Building the Kantorovich potential of four electrons on 9 sites of a kagome lattice

A finite lattice model has four electrons, at most one per site. Along two unit vectors at 60°, the sites are A (2,0), B (2,1), C (0,2), D (1,2), E (2,2), F (3,2), G (0,3), H (2,3), J (1,4):

    A
     B
  C D E F
   G   H
      J

The screened pair energy 120 exp(−r/3)/r is rounded to w = 86, 39, 31, 19, 15, 10 at squared distances r² = 1, 3, 4, 7, 9, 13. The mean occupations are ρ = A 0.3, B 0.9, C 0.2, D 0.4, E 0.4, F 0.2, G 0.2, H 0.5, J 0.9. A plan is a mixture of configurations (lists of occupied sites) with these means, and V is the least mean repulsion of any plan. No quantum state with these occupations has less.

The pair energies are
   B  C  D  E  F  G  H  J
A 86 31 39 31 19 19 15 10
B    39 86 86 39 31 31 19
C       86 31 15 86 19 19
D          86 31 86 39 31
E             86 39 86 39
F                19 86 31
G                   31 39
H                      86

Given any potential u on the sites, call a configuration's repulsion minus its sum of u its net energy. If c is the lowest of the 126 net energies, averaging gives V ≥ c + Σ u_i ρ_i. Start from the Hartree potential Σ_{j≠i} w_ij ρ_j, rounded: u = A 136, B 149, C 138, D 212, E 230, F 165, G 155, H 187, J 109. The lowest is AEGH, with c = 221 − 136 − 230 − 155 − 187 = −487, so V ≥ −487 + 634.9 = 147.9.

If every lowest configuration has at most k electrons in a set S, but ρ(S) > k, raising u on S by δ gains δ(ρ(S) − k), until a fuller configuration ties. Each step scans many sets for an S with a large gain. It lists the configurations that are lowest, then one that ties with them soonest and its present net energy.
1. S = B has ρ = 0.9 but gets none from AEGH. BFGH has 1 there, at 237 − 149 − 165 − 155 − 187 = −419, so δ = 68. Now u = (136, 217, 138, 212, 230, 165, 155, 187, 109), c = −487, V ≥ 209.1.
2. S = HJ has ρ = 1.4 but gets 1 from AEGH, BFGH. BCHJ has 2 there, at 213 − 217 − 138 − 187 − 109 = −438, so δ = 49. Now u = (136, 217, 138, 212, 230, 165, 155, 236, 158), c = −536, V ≥ 228.7.
3. S = ABEFJ has ρ = 2.7 but gets 2 from AEGH, BCHJ, BFGH. BFGJ has 3 there, at 178 − 217 − 165 − 155 − 158 = −517, so δ = 19. Now u = (155, 236, 138, 212, 249, 184, 155, 236, 177), c = −574, V ≥ 242.
4. S = ABEJ has ρ = 2.5 but gets at most 2 from AEGH, BCHJ, BFGH, BFGJ. BCEJ has 3 there, at 233 − 236 − 138 − 249 − 177 = −567, so δ = 7. Now u = (162, 243, 138, 212, 256, 184, 155, 236, 184), c = −588, V ≥ 245.5.
5. S = ABDEHJ has ρ = 3.4 but gets at most 3 from AEGH, BCEJ, BCHJ, BFGJ. BDHJ has 4 there, at 292 − 243 − 212 − 236 − 184 = −583, so δ = 5. Now u = (167, 248, 138, 217, 261, 184, 155, 241, 189), c = −603, V ≥ 247.5.
6. S = AB has ρ = 1.2 but gets 1 from AEGH, BCEJ, BCHJ, BDHJ. ABGH has 2 there, at 213 − 167 − 248 − 155 − 241 = −598, so δ = 5. Now u = (172, 253, 138, 217, 261, 184, 155, 241, 189), c = −608, V ≥ 248.5.
7. S = FGJ has ρ = 1.3 but gets 1 from ABGH, ABHJ, AEGH, BCEJ, BCHJ, BDHJ. BDFJ has 2 there, at 237 − 253 − 217 − 184 − 189 = −606, so δ = 2. Now u = (172, 253, 138, 217, 261, 186, 157, 241, 191), c = −610, V ≥ 249.1.
8. S = GJ has ρ = 1.1 but gets 1 from ABGH, ABHJ, AEGH, BCEJ, BCHJ, BDFJ, BDHJ. BEGJ has 2 there, at 253 − 253 − 261 − 157 − 191 = −609, so δ = 1. Now u = (172, 253, 138, 217, 261, 186, 158, 241, 192), c = −611, V ≥ 249.2.

The lowest configurations can now be mixed into ρ, and such a plan attains the bound:
probability | configuration | repulsion | sum of u
0.2 | ABHJ | 86 + 15 + 10 + 31 + 19 + 86 = 247 | 858
0.2 | BCEJ | 39 + 86 + 19 + 31 + 19 + 39 = 233 | 844
0.2 | BDFJ | 86 + 39 + 19 + 31 + 31 + 31 = 237 | 848
0.2 | BDHJ | 86 + 31 + 19 + 39 + 31 + 86 = 292 | 903
0.1 | AEGH | 31 + 19 + 15 + 39 + 86 + 31 = 221 | 832
0.1 | BEGJ | 86 + 31 + 19 + 39 + 39 + 39 = 253 | 864
Hence V = 0.2·247 + 0.2·233 + 0.2·237 + 0.2·292 + 0.1·221 + 0.1·253 = 249.2, which is 68.19 below the mean field, Σ_{i<j} w_ij ρ_i ρ_j = 317.39. Relative to that 68.19, the gap was 149% initially, 30% after step 2, 5.4% after step 4, 1.0% after step 6 and 0.15% after step 7.

An error in the potential leaves the bound valid, at this price:
change | a lowest configuration | change in c | change in Σ u_i ρ_i | loss
u_B + 5 | ABGH | −5 | 4.5 | 0.5
u_B − 5 | AEGH | 0 | −4.5 | 4.5
u_H + 5 | ABGH | −5 | 2.5 | 2.5
u_H − 5 | BCEJ | 0 | −2.5 | 2.5
u_E + 5 | AEGH | −5 | 2 | 3
u_E − 5 | ABGH | 0 | −2 | 2
u_C + 5 | BCEJ | −5 | 1 | 4
u_C − 5 | ABGH | 0 | −1 | 1